Deep tunnelling of CD₃ in 4-fluoroanisole

The CD₃ group of 4-fluoroanisole (SMILES COc1ccc(F)cc1), with the dihedral C–C–O–C near 10°, turns about its C–O bond. In cm⁻¹, on 2π-periodic functions,

H = −2.7 d²/dφ² + V, V = 1315(1 − cos 3φ)/2 − 315(1 − cos 6φ)/2.

V was fitted to MP2/def2-TZVP energies along a relaxed scan, and F = 2.7 comes from the reduced moment of inertia; the rounded numbers define H.

The ground state, of energy E₀, has period 2π/3. The lowest level whose state gains a phase exp(2πi/3) over that angle lies higher by δ. Bound δ without subtracting two energies. All claims are about this model, not about experiment.

Bounds on E₀, δ and the integrals M and R are rounded outwards (lower ones down, upper ones up), but the tabulated q± and ψ± to the nearest. Ratios, percentages and bounds on δ come from the printed numbers.

Put θ = 3φ, let ψ be the ground state, and write M = ∫ψ² dθ and R = ∫ψ⁻² dθ over one period. Write the other state as fψ, with f(θ + 2π) = exp(2πi/3)f(θ). Then δ = min 24.3∫ψ²|f′|²/∫ψ²|f|². Over any period f changes by √3|f|, so by Cauchy–Schwarz 3|f|² ≤ R∫ψ²|f′|², and δ ≥ 72.9/(MR). Since 4·315 < 1315, V rises all the way from θ = 0 to π, and ψ falls. Now try f = 1 + (exp(2πi/3) − 1)t, with t(θ) = R⁻¹∫₀^θ ψ⁻². It has |f|² = 1 − 3t(1 − t), and ψ²t ≤ θ/R up to π, so ∫ψ²|f|² ≥ M − 3π²/R and δ ≤ 72.9/(MR − 3π²).

A rough E₀ is enough. With c = cos θ, exp(1.5c) has local energy 287.825 − 621.05c + 369.675c² ≥ 26.9, which is Barta's lower bound. The state cos^8(θ/2) has ⟨c⟩ = 8/9 and energy 24.3·8²/60 + 1315/18 − 315·17/(9·10) ≈ 25.92 + 73.06 − 59.50. So 26.9 ≤ E₀ ≤ 39.5.

Start at the barrier top with ψ = 1, ψ′ = 0, and follow ψ″ = qψ, q = (V − E₀)/24.3, into the well. By Sturm's comparison a larger q makes ψ larger. On 6 steps of 30°, use q₊ = (max V − 26.9)/24.3 or q₋ = (min V − 39.5)/24.3, with values of ψ± at each step's end:

θ | V | q₋ | q₊ | ψ₋ | ψ₊
180° to 150° | 1315.0 to 1148.2 | 45.62 | 53.01 | 17.2 | 22.6
150° to 120° | 1148.2 to 750.0 | 29.24 | 46.14 | 328 | 821
120° to 90° | 750.0 to 342.5 | 12.47 | 29.76 | 2620 | 16000
90° to 60° | 342.5 to 92.5 | 2.181 | 12.99 | 8850 | 132000
60° to 30° | 92.5 to 9.3 | −1.241 | 2.700 | 15100 | 469000
30° to 0° | 9.3 to 0.0 | −1.626 | −0.7227 | held | 870000

The first entries are cosh(6.755π/6) and cosh(7.281π/6). ψ₋ is held constant from the step on which it would turn down, since the true ψ keeps rising. Integrating exactly, M ≤ 2∫ψ₊² ≤ 5.99×10¹¹ and R ≤ 2∫ψ₋⁻² ≤ 0.297, which already proves δ ≥ 4.09×10⁻¹⁰ cm⁻¹. The table refines the steps, and its starred rows use 39.254 ≤ E₀ ≤ 39.255, from 13 plane waves and a Schur complement.

steps | M | R | δ | upper/lower | time
6 | [4.37×10⁸, 5.99×10¹¹] | [0.274, 0.297] | [4.09×10⁻¹⁰, 6.09×10⁻⁷] | 1500 | 1 ms
20 | [5.29×10⁹, 6.03×10¹⁰] | [0.2749, 0.2785] | [4.34×10⁻⁹, 5.02×10⁻⁸] | 12 | 3 ms
100 | [1.20×10¹⁰, 2.71×10¹⁰] | [0.2752, 0.2770] | [9.71×10⁻⁹, 2.21×10⁻⁸] | 2.3 | 8 ms
500 | [1.41×10¹⁰, 2.31×10¹⁰] | [0.2753, 0.2768] | [1.14×10⁻⁸, 1.88×10⁻⁸] | 1.65 | 40 ms
2500 | [1.46×10¹⁰, 2.23×10¹⁰] | [0.2753, 0.2768] | [1.18×10⁻⁸, 1.82×10⁻⁸] | 1.54 | 200 ms
2500* | [1.476×10¹⁰, 1.501×10¹⁰] | [0.276693, 0.276706] | [1.755×10⁻⁸, 1.786×10⁻⁸] | 1.018 | 200 ms
20000* | [1.4871×10¹⁰, 1.4903×10¹⁰] | [0.2766984, 0.2767002] | [1.7678×10⁻⁸, 1.7717×10⁻⁸] | 1.0022 | 1.5 s

At 2500 steps the rough E₀ accounts for 96% of ln(upper/lower). In the end E₀ is known to 0.001 cm⁻¹ and δ to 3.9×10⁻¹¹, or 0.22% of itself; subtraction would need both levels to 13 digits (uncertified, it gives 1.7697×10⁻⁸). Half a tunnelling period of the CD₃ group in 4-fluoroanisole is about 0.00094 s. Mathieu's deep-well formula 145.8·√(2/π)·s^(3/4)·exp(−4√s), with s = 1315/24.3 ≈ 54.1152 and the term −315(1 − cos 6φ)/2 ignored, gives 3.86×10⁻¹⁰, or 0.0218 times the lower bound.

Gaps and ratios use the printed bounds unless stated. Intermediate decimals and uncertified values are each rounded from full precision. The final bounds are the row with 20000 steps, and the worked staircase is the first row.